A four-state model of the π population of C2 in 2-fluoropyridine, bounded by hand

2-Fluoropyridine, C₅H₄FN, is the planar ring N–C(F)–CH–CH–CH–CH, numbered 1 to 6 in that order, with F7 on C2. The ring atoms lie on a circle in the yz plane, with z pointing from its centre to N1 and numbers increasing from +z towards +y, and outside bonds are radial. It has N1–C2 = 1.31, C2–C3 = 1.40, C3–C4 = 1.40, C4–C5 = 1.40, C5–C6 = 1.40, C6–N1 = 1.33, C2–F7 = 1.33 and C–H = 1.09 Å. Take the Coulomb Hamiltonian Ĥ of 8 π electrons (42 more are frozen) in 7 orbitals: π₁² π₂² π₃² π₄² of Hartree–Fock (RHF) in cc-pVDZ, and the 3 virtual π combinations closest to the STO-3G space. A is the π population of C2, the number of electrons in its atomic orbital. Atomic orbitals are the valence STO-3G functions, projected on the active orbitals and Löwdin-orthogonalized.

Keep only the RHF determinant Φ and the normalized parts π₃ π₄ → π₅ π₆ of ĤΦ, π₄ → π₆ of AΦ and π₄² → π₆² of ĤΦ. In that order, rounding defines a finite model. With rows separated by semicolons, the energy above Φ's, in 0.01 Eh, is
H = [0, 10, 0, 8; 10, 78, 3, 1; 0, 3, 39, 2; 8, 1, 2, 65],
and A = 0.9353 + 0.01B, with
B = [0, 0, 37, 0; 0, 15, −2, 0; 37, −2, 14, 37; 0, 0, 37, 28].
Enclose ⟨B⟩ in the lowest eigenvector ψ of H, whose eigenvalue is E₀. Bounds are rounded outwards.

The bounds on s² and 2sΔ, and the second proof's energy U, are rounded up before they are used. Widths and the percentage come from the printed numbers.

Without its first row and column, H has Gershgorin discs that start at 78 − 3 − 1 = 74, 39 − 3 − 2 = 34 and 65 − 1 − 2 = 62. By interlacing, its second eigenvalue is at least β = 34. The discs of B give −62 ≤ B ≤ 90. A trial vector with mean energy U and variance σ² is within an angle of ψ whose sine s obeys s² ≤ σ²/(σ² + (β − U)²). If B has mean b and variance Δ² in it, splitting ψ along and across it gives b − 2sΔ − s²(b + 62) ≤ ⟨B⟩ ≤ b + 2sΔ + s²(90 − b).

Φ itself has U = b = 0, σ² = 10² + 8² = 164 and Δ² = 37² = 1369. So s² ≤ 164/(164 + 34²) ≈ 0.125, 2sΔ ≤ 26.2, and ⟨B⟩ lies in [−34, 38].

First-order perturbation theory gives (1, −10/78, 0/39, −8/65), and 20 times that rounds to v = (20, −3, 0, −2). Then v·v = 413, Hv = (−46, −36, −13, 27) and Bv = (0, −45, 672, −56), so U = −866/413 ≈ −2.09685, σ² = 4310/413 − U² ≈ 6.0390, b = 247/413 ≈ 0.598 and Δ² = 456745/413 − b² ≈ 1106. So s² ≤ 6.0390/(6.0390 + 36.097²) ≈ 0.00462, 2sΔ ≤ 4.53, and ⟨B⟩ lies in [−4.3, 5.6].

Correcting each entry but the first by its residual over H_ii − U gives (20, −3 + 42.3/80.1, 13/41.1, −2 − 22.8/67.1), and 5 times that rounds to v = (100, −12, 2, −12). Then v·v = 10292, Hv = (−216, 58, 18, 12) and Bv = (74, −184, 3308, −262), so U = −22404/10292 ≈ −2.176836, σ² = 50488/10292 − U² ≈ 0.16694, b = 19368/10292 ≈ 1.882 and Δ² = 11050840/10292 − b² ≈ 1070. So s² ≤ 0.16694/(0.16694 + 36.177²) ≈ 0.000128, 2sΔ ≤ 0.741, and ⟨B⟩ lies in [1.1, 2.7].

A second proof needs no gap. If H + λB − L is positive, its mean in ψ gives λ⟨B⟩ ≥ L − E₀ ≥ L − U, with U = −2.1768 from the last v. Each L is just under the lowest eigenvalue of H + λB, found numerically, at the best of 12 round λ of each sign. For λ = 0.01 and L = −2.1667 that matrix is [2.1667, 10, 0.37, 8; 10, 80.3167, 2.98, 1; 0.37, 2.98, 41.3067, 2.37; 8, 1, 2.37, 67.4467]. Eliminating from the last row up, exactly but shown rounded, leaves [1.2178, 9.88139, 0.08889; 9.88139, 80.30187, 2.94486; 0.08889, 2.94486, 41.22342], then [1.21761, 9.87504; 9.87504, 80.0915], and finally 1.21761 − 9.87504²/80.0915 ≈ 5×10⁻⁵. All pivots are positive, so ⟨B⟩ ≥ (−2.1667 + 2.1768)/0.01 = 1.01.

For λ = −0.01 and L = −2.1976 that matrix is [2.1976, 10, −0.37, 8; 10, 80.0476, 3.02, 1; −0.37, 3.02, 41.0576, 1.63; 8, 1, 1.63, 66.9176]. Eliminating from the last row up, exactly but shown rounded, leaves [1.2412, 9.88045, −0.56487; 9.88045, 80.03266, 2.99564; −0.56487, 2.99564, 41.0179], then [1.23342, 9.9217; 9.9217, 79.81388], and finally 1.23342 − 9.9217²/79.81388 ≈ 5×10⁻⁵. All pivots are positive, so ⟨B⟩ ≤ (−2.1976 + 2.1768)/(−0.01) = 2.08.

The second proof's interval is 1.5 times narrower than the first proof's best. Together they put ⟨B⟩ in [1.1, 2.08], and this model's ⟨A⟩ in [0.9463, 0.9561]. Diagonalization (uncertified) gives E₀ = −2.1795, a second eigenvalue of 38.7 against β = 34, and ⟨B⟩ = 1.545, of whose size the width is 63%. With all ¹A′ states of these orbitals, ⟨A⟩ would be 0.963; the bounds cover neither the truncation nor the rounding.